Onsager's bound for 57 ions in a round harmonic trap

57 classical point ions move in three dimensions, each of charge q = 1. A pair at distance r has the energy qq′/r, and the trap gives each particle ρ²/2, where ρ is its distance from the centre. A charge 5 of the same sign is fixed at the centre. Enclose the lowest energy E₀.

Bounds are rounded outwards (lower ones down, upper ones up). Gaps come from the printed bounds.

Onsager's idea is to smear each charge over a ball of radius a. By Newton's theorem that can only lower the repulsions, and it adds the self-energy 3q²/(5a). The result is a charged fluid, whose energy is convex in its density, so it can't lie below the fluid's equilibrium.

The fluid. A layer that encloses the charge y balances at ρ³ = y, and adds (3/2)(y²)^(1/3) per unit charge, whose integral is 0.9(y⁵)^(1/3). Here y runs from 5 to 62, so ρ runs from 1.71 to 3.9579 and the energy is 860.94.

Smearing also raises a particle's trap energy by (3/10)qa². The two costs are least at a³ = q, when the ball has the fluid's density, and then total 0.9q²/a. So a = 1, and with the unrounded a each particle costs 0.9. Subtracting 51.30 gives E₀ ≥ 809.64.

The best of 300 numerical descents gives 809.64 ≤ E₀ ≤ 811.32. Its particles lie at these ρ:
fluid | crystal | 2a | median distance to the nearest particle
1.71–3.96 | 10 at 2.08–2.13, 47 at 2.98–3.37 | 2.00 | 1.54

Overlapping balls account for 13.3% of the gap (uncertified, from unrounded values): 169 pairs within 2.00, the closest at 1.48. The rest is the smeared crystal's energy above the fluid's. Relative to the correlation energy, 49.62, by which the crystal undercuts the 860.94 of the fluid, the gap is 3.4%. Other shapes, each at its best size, do no better:
smearing | lower bound | gap
hollow spheres | 807.08 | 8.5%
Gaussian clouds | 807.90 | 6.9%

By the virial theorem the trap holds a third of E₀, so in any ground state its energy is between 269.88 and 270.44, and the root-mean-square ρ between 3.0772 and 3.0805.